Mean-field theory and entanglement in the XY model on a triangle with a tail

Each site has a spin ½ with Pauli matrices X, Y, Z, and a string is a product of these. Is the lowest energy of a product of single-site states also a lower bound on the lowest eigenvalue E₀?
  (a) H = −3X₁X₂ + X₁X₃ + X₂X₃ − 3X₃X₄ − Y₁Y₂ + Y₁Y₃ + Y₂Y₃ + Y₃Y₄
  (b) H = −X₁X₂ − X₁X₃ − X₂X₃ − X₃X₄ − Y₁Y₂ − Y₁Y₃ − Y₂Y₃ − Y₃Y₄
  (c) H = −2X₁X₂ − X₁X₃ − X₂X₃ − 2X₃X₄ − Y₁Y₂ + Y₁Y₃ + Y₂Y₃ + 3Y₃Y₄

Bounds are rounded outwards (lower ones down, upper ones up). Percentages come from the rounded numbers as printed.

(a) Such a product, with Bloch vectors (xᵢ, yᵢ, zᵢ), has the energy E = −3x₁x₂ + x₁x₃ + x₂x₃ − 3x₃x₄ − y₁y₂ + y₁y₃ + y₂y₃ + y₃y₄. Each vector has length at most 1, so with one Lagrange multiplier for each site,
  L = 4(x₁² + y₁²) + 4(x₂² + y₂²) + 5(x₃² + y₃²) + 3(x₄² + y₄²) ≤ 16,
and completing the squares gives
  2E + L = 3(−x₃ + x₄)² + (1/3)(y₃ + 3y₄)² + (1/2)(x₁ + x₂ + 2x₃)² + (7/2)(x₁ − x₂)² + (1/4)(4y₁ − y₂ + y₃)² + (5/12)(3y₂ + y₃)² + 4y₃².
So every product of single-site states, and every mixture of them, has E ≥ −8.

Now allow entanglement, and start from the state with X₁X₂ = Y₁Y₂ = X₃X₄ = 1, Y₃Y₄ = −1. With c = cos θ and s = sin θ, U = exp(iθG/2) has U†PU = cP + i·sPG if P anticommutes with G. Apply U in turn for
  G = X₁Z₃Y₄, c₁ = 21/29, s₁ = 20/29
  G = Y₂Z₃X₄, c₂ = 24/25, s₂ = 7/25
Only products of the fixed strings have nonzero means in the starting state, so ⟨X₁X₂⟩ = ⟨X₃X₄⟩ = c₂ = 24/25, ⟨X₁X₃⟩ = −s₁c₂ = −96/145, ⟨X₂X₃⟩ = −s₁ = −20/29, ⟨Y₁Y₂⟩ = c₁ = 21/29, ⟨Y₁Y₃⟩ = −c₁s₂ = −147/725, ⟨Y₂Y₃⟩ = −s₂ = −7/25, ⟨Y₃Y₄⟩ = −c₁ = −21/29. This gives ⟨H⟩ = −3·(24/25) − 96/145 − 20/29 − 3·(24/25) − 21/29 − 147/725 − 7/25 − 21/29 = −6556/725 ≤ −9.0427. That is 13% deeper than the bound on products. So mean-field theory gives no lower bound, and every ground state is entangled.

On any set of mutually anticommuting strings P, Σ⟨P⟩² ≤ 1, because the operator Σ⟨P⟩P has the mean Σ⟨P⟩² and squares to that same number. These inequalities can be added with weights. The weighted sets
  1 × {X₂X₃, Y₁Y₂}
  2 × {X₁X₂, Y₁Y₃}
  2 × {X₃X₄, Y₂Y₃}
  1 × {X₁X₃, Y₃Y₄}
add up to 2⟨X₁X₂⟩² + ⟨X₁X₃⟩² + ⟨X₂X₃⟩² + 2⟨X₃X₄⟩² + ⟨Y₁Y₂⟩² + 2⟨Y₁Y₃⟩² + 2⟨Y₂Y₃⟩² + ⟨Y₃Y₄⟩² ≤ 6. By Cauchy–Schwarz, with each squared coupling divided by its coefficient in that sum,
  ⟨H⟩² ≤ 6·(9/2 + 1 + 1 + 9/2 + 1 + 1/2 + 1/2 + 1) = 84,
so all states have ⟨H⟩ ≥ −2√21 ≥ −9.1652.

Hence −9.1652 ≤ E₀ ≤ −9.0427, a gap of 1.4% of the trial energy's depth below the spectrum's mean (at 0). Numerically (uncertified) E₀ ≈ −9.0912, so the lower bound has 60% of the slack.

(b) Here E = −x₁x₂ − x₁x₃ − x₂x₃ − x₃x₄ − y₁y₂ − y₁y₃ − y₂y₃ − y₃y₄. With
  L = 2(x₁² + y₁²) + 2(x₂² + y₂²) + 3(x₃² + y₃²) + (x₄² + y₄²) ≤ 8,
we have
  2E + L = (−x₃ + x₄)² + (−y₃ + y₄)² + (1/2)(2x₁ − x₂ − x₃)² + (3/2)(x₂ − x₃)² + (1/2)(2y₁ − y₂ − y₃)² + (3/2)(y₂ − y₃)².
So every product of single-site states has E ≥ −4.

Now allow entanglement, and start from the state with X₁X₂ = Y₁Y₂ = X₃X₄ = Y₃Y₄ = 1. Apply U in turn for
  G = Y₁Z₂X₃, c₁ = 21/29, s₁ = 20/29
  G = Z₁X₂Y₃, c₂ = 4/5, s₂ = −3/5
Then ⟨X₁X₂⟩ = ⟨X₃X₄⟩ = c₂ = 4/5, ⟨X₁X₃⟩ = s₁ = 20/29, ⟨X₂X₃⟩ = s₁c₂ = 16/29, ⟨Y₁Y₂⟩ = ⟨Y₃Y₄⟩ = c₁ = 21/29, ⟨Y₁Y₃⟩ = −s₂ = 3/5, ⟨Y₂Y₃⟩ = −c₁s₂ = 63/145. This gives ⟨H⟩ = −4/5 − 20/29 − 16/29 − 4/5 − 21/29 − 3/5 − 63/145 − 21/29 = −772/145 ≤ −5.3241. That is 33% deeper than the bound on products, so the ground state is entangled.

The weighted sets
  1 × {X₂X₃, Y₁Y₂}
  1 × {X₁X₂, Y₁Y₃}
  1 × {X₃X₄, Y₂Y₃}
  1 × {X₁X₃, Y₃Y₄}
add up to ⟨X₁X₂⟩² + ⟨X₁X₃⟩² + ⟨X₂X₃⟩² + ⟨X₃X₄⟩² + ⟨Y₁Y₂⟩² + ⟨Y₁Y₃⟩² + ⟨Y₂Y₃⟩² + ⟨Y₃Y₄⟩² ≤ 4. By Cauchy–Schwarz,
  ⟨H⟩² ≤ 4·(1 + 1 + 1 + 1 + 1 + 1 + 1 + 1) = 32,
so all states have ⟨H⟩ ≥ −4√2 ≥ −5.6569.

Hence −5.6569 ≤ E₀ ≤ −5.3241, a gap of 6.3% of the trial energy's depth below the spectrum's mean (at 0). Numerically E₀ ≈ −5.4641, so the lower bound has 58% of the slack.

(c) Here E = −2x₁x₂ − x₁x₃ − x₂x₃ − 2x₃x₄ − y₁y₂ + y₁y₃ + y₂y₃ + 3y₃y₄. With
  L = 3(x₁² + y₁²) + 3(x₂² + y₂²) + 5(x₃² + y₃²) + 3(x₄² + y₄²) ≤ 14,
we have
  2E + L = 3(y₃ + y₄)² + (1/3)(−2x₃ + 3x₄)² + (1/2)(y₁ + y₂ + 2y₃)² + (1/10)(5y₁ − 3y₂)² + (8/5)y₂² + (1/3)(3x₁ − 2x₂ − x₃)² + (5/3)(x₂ − x₃)² + (5/3)x₃².
So every product of single-site states has E ≥ −7.

Now allow entanglement, and start from the state with X₁X₂ = Y₁Y₂ = X₃X₄ = 1, Y₃Y₄ = −1. Apply U in turn for
  G = X₁Z₂Y₃, c₁ = 15/17, s₁ = 8/17
  G = X₂Z₃Y₄, c₂ = 12/13, s₂ = −5/13
Then ⟨X₁X₂⟩ = ⟨X₃X₄⟩ = c₁ = 15/17, ⟨X₁X₃⟩ = −c₁s₂ = 75/221, ⟨X₂X₃⟩ = −s₂ = 5/13, ⟨Y₁Y₂⟩ = c₂ = 12/13, ⟨Y₁Y₃⟩ = −s₁c₂ = −96/221, ⟨Y₂Y₃⟩ = −s₁ = −8/17, ⟨Y₃Y₄⟩ = −c₂ = −12/13. This gives ⟨H⟩ = −2·(15/17) − 75/221 − 5/13 − 2·(15/17) − 12/13 − 96/221 − 8/17 + 3·(−12/13) = −1956/221 ≤ −8.8506. That is 26% deeper than the bound on products, so the ground state is entangled.

The weighted sets
  1 × {X₂X₃, Y₁Y₂}
  2 × {X₁X₂, Y₁Y₃}
  2 × {X₃X₄, Y₂Y₃}
  2 × {X₁X₃, Y₃Y₄}
  1 × {X₂X₃, Y₃Y₄}
add up to 2⟨X₁X₂⟩² + 2⟨X₁X₃⟩² + 2⟨X₂X₃⟩² + 2⟨X₃X₄⟩² + ⟨Y₁Y₂⟩² + 2⟨Y₁Y₃⟩² + 2⟨Y₂Y₃⟩² + 3⟨Y₃Y₄⟩² ≤ 8. By Cauchy–Schwarz,
  ⟨H⟩² ≤ 8·(4/2 + 1/2 + 1/2 + 4/2 + 1 + 1/2 + 1/2 + 9/3) = 80,
so all states have ⟨H⟩ ≥ −4√5 ≥ −8.9443.

Hence −8.9443 ≤ E₀ ≤ −8.8506, a gap of 1.1% of the trial energy's depth below the spectrum's mean (at 0). Numerically E₀ ≈ −8.8990, so the upper bound has 52% of the slack.